Grand potential of free fermions on a two-dimensional net with coordination 4, 5 and 6 at T = 1/2

The infinite net has sites A, B, C and D in each cell (r₁,r₂). The bonds are A–B, A–B(1,0), A–C, A–C(0,−1), A–D, A–D(0,−1), B–C, B–D(−1,0), C–D, C–D(−1,0) and their translates, where a bare letter means cell 0. Spinless fermions hop with the one-particle matrix h, whose elements are −1 on every bond, with site energies 1 measured from the chemical potential. With Boltzmann's constant 1, bound W = 1/2 − T ln 2 − Ω, where Ω is the grand potential per site.

Bounds are rounded outwards (lower ones down, upper ones up), and the gaps between them come from the printed numbers.

Over h's eigenvalues ε, Ω = ⟨ε⟩/2 − T⟨ln 2cosh(ε/2T)⟩. So W is the mean of g(x) = (1/2) ln cosh(√x) over the spectrum of x = h². As a sum of T ln(1 + x/ν²) over Matsubara frequencies ν, g has derivatives of alternating sign. The absolute entries of h map the site weights (4, 3, 4, 4) to (26, 19, 23, 23), at most 13/2 times as much, so x ≤ 169/4.

Summing the squares in a row of hᵏ gives the diagonal of h²ᵏ.
At A, h²: 7×1² = 7; h⁴: 7² + 4×2² + 10×1² = 75; h⁶: 5×11² + 2×10² + 2×3² + 16×2² + 6×1² = 893; h⁸: 75² + 2×30² + 2×29² + 2×17² + 2×14² + 2×13² + 2×12² + 2×10² + 2×6² + 10×4² + 2×3² + 12×2² + 10×1² = 11211.
At B, h²: 5×1² = 5; h⁴: 5² + 2×2² + 10×1² = 43; h⁶: 2×11² + 3×7² + 2×3² + 4×2² + 18×1² = 441; h⁸: 43² + 2×23² + 2×16² + 4×14² + 2×13² + 2×10² + 8×4² + 4×3² + 16×2² + 6×1² = 4975.
At C and D, h²: 6×1² = 6; h⁴: 6² + 2×2² + 11×1² = 55; h⁶: 2×11² + 10² + 2×8² + 7² + 4×3² + 6×2² + 11×1² = 590; h⁸: 55² + 29² + 23² + 17² + 3×16² + 3×14² + 13² + 3×12² + 6² + 2×5² + 8×4² + 4×3² + 17×2² + 6×1² = 6965.

For k = 0, 1, …, the moments mₖ = ⟨xᵏ⟩ begin 1, 6, 57, 1257/2, 7529, 95066, 2489223/2, 16733632. The means of (169/4 − x)xᵏ begin 145/4, 393/2, 7119/4, 152201/8, 892137/4, 2771927.

A Gauss, Radau or Lobatto rule replaces the spectrum by a few weighted nodes with the same moments up to order K, fixing none, one or both ends of x's range as nodes. The others are the roots of a polynomial that is orthogonal under the weight which vanishes at those ends. The rule integrates a Hermite interpolant of g, whose remainder has one sign, so rules with a node at 0 give lower bounds and the others upper bounds.
K = 1: Lobatto gives (145/169) g(0) + (24/169) g(169/4), so W ≥ 0.412.
   Gauss gives g(6), so W ≤ 0.882.
K = 2: Radau gives (7/19) g(0) + (12/19) g(19/2), so W ≥ 0.755.
   Radau gives 0.98427 g(786/145) + 0.01573 g(169/4) ≈ 0.80934 + 0.04567, so W ≤ 0.856.
K = 3: Lobatto gives 0.3445 g(0) + 0.6536 g(2373/262) + 0.001894 g(169/4) ≈ 0 + 0.758 + 0.005, so W ≥ 0.763.
   Gauss, from the roots of 14x² − 191x + 348, gives 0.5882 g(2.166) + 0.41178 g(11.477) ≈ 0.2441 + 0.5550, so W ≤ 0.800.
K = 4: Radau, from the roots of 696x² − 12466x + 45521, gives 0.2284 g(0) + 0.5041 g(5.109) + 0.26751 g(12.802) ≈ 0 + 0.3977 + 0.3860, so W ≥ 0.783.
   Radau, from the roots of 828918x² − 10878077x + 18269664, gives 0.5621 g(1.977) + 0.4377 g(11.15) + 0.0002403 g(169/4) ≈ 0.217 + 0.579 + 0.001, so W ≤ 0.797.
K = 5: Lobatto, from the roots of x² − 17.456x + 61.286, gives 0.2206 g(0) + 0.4938 g(4.869) + 0.28558 g(12.587) + 2.578×10⁻⁵ g(169/4) ≈ 0 + 0.3766 + 0.4077 + 0.0001, so W ≥ 0.7844.
   Gauss, from the roots of 62382x³ − 1339236x² + 7107598x − 5516223, gives 0.37346 g(0.93299) + 0.433024 g(7.00462) + 0.193515 g(13.5307) ≈ 0.07620 + 0.42404 + 0.28891, so W ≤ 0.7892.

Gaps are relative to the last row's midpoint, W ≈ 0.787, and some odd K are skipped.
K | W ≥ | W ≤ | gap/W
6 | 0.7867 | 0.7888 | 0.27%
7 | 0.78691 | 0.78773 | 0.10%
8 | 0.78735 | 0.78768 | 0.042%
10 | 0.787446 | 0.787509 | 0.0080%
12 | 0.787463 | 0.787476 | 0.0017%
14 | 0.7874673 | 0.7874696 | 0.00029%
16 | 0.78746799 | 0.78746843 | 5.6×10⁻⁵%
These rules and 20 exact moments took 0.2 s. The high-temperature series begins 3/2 − 19/8 + 419/60 − 127993/5040 ≈ −19.29, with growing terms. Over a range of T, K = 8 gives:
T | W ≥ | W ≤
2 | 0.343471 | 0.343472
1 | 0.571050 | 0.571053
1/2 | 0.78735 | 0.78768
1/4 | 0.9274 | 0.9319
1/8 | 1.001 | 1.015

Now reverse the hopping's sign on the bonds A–B and A–D(0,−1) and their translates.
At A, h²: 7×1² = 7; h⁴: 7² + 3×3² + 2×2² + 7×1² = 91; h⁶: 19² + 2×15² + 13² + 12² + 11² + 6² + 4² + 4×3² + 6×2² + 4×1² = 1361.
At B, h²: 5×1² = 5; h⁴: 5² + 3² + 2×2² + 9×1² = 51; h⁶: 13² + 3×11² + 3×5² + 3×4² + 3×3² + 3×2² + 15×1² = 709.
At C, h²: 6×1² = 6; h⁴: 6² + 3² + 5×2² + 10×1² = 75; h⁶: 16² + 15² + 2×12² + 11² + 9² + 5² + 5×4² + 3² + 4×2² + 13×1² = 1114.
At D, h²: 6×1² = 6; h⁴: 6² + 3² + 2² + 10×1² = 59; h⁶: 15² + 2×12² + 9² + 6² + 2×5² + 4² + 2×3² + 5×2² + 12×1² = 746.
The moments become 1, 6, 69, 1965/2, 15273, 247026, …, first differing at m₂. With the same K for both models, it takes K = 4 to prove that this raises Ω, by W ≤ 0.770 against the old bound, W ≥ 0.783.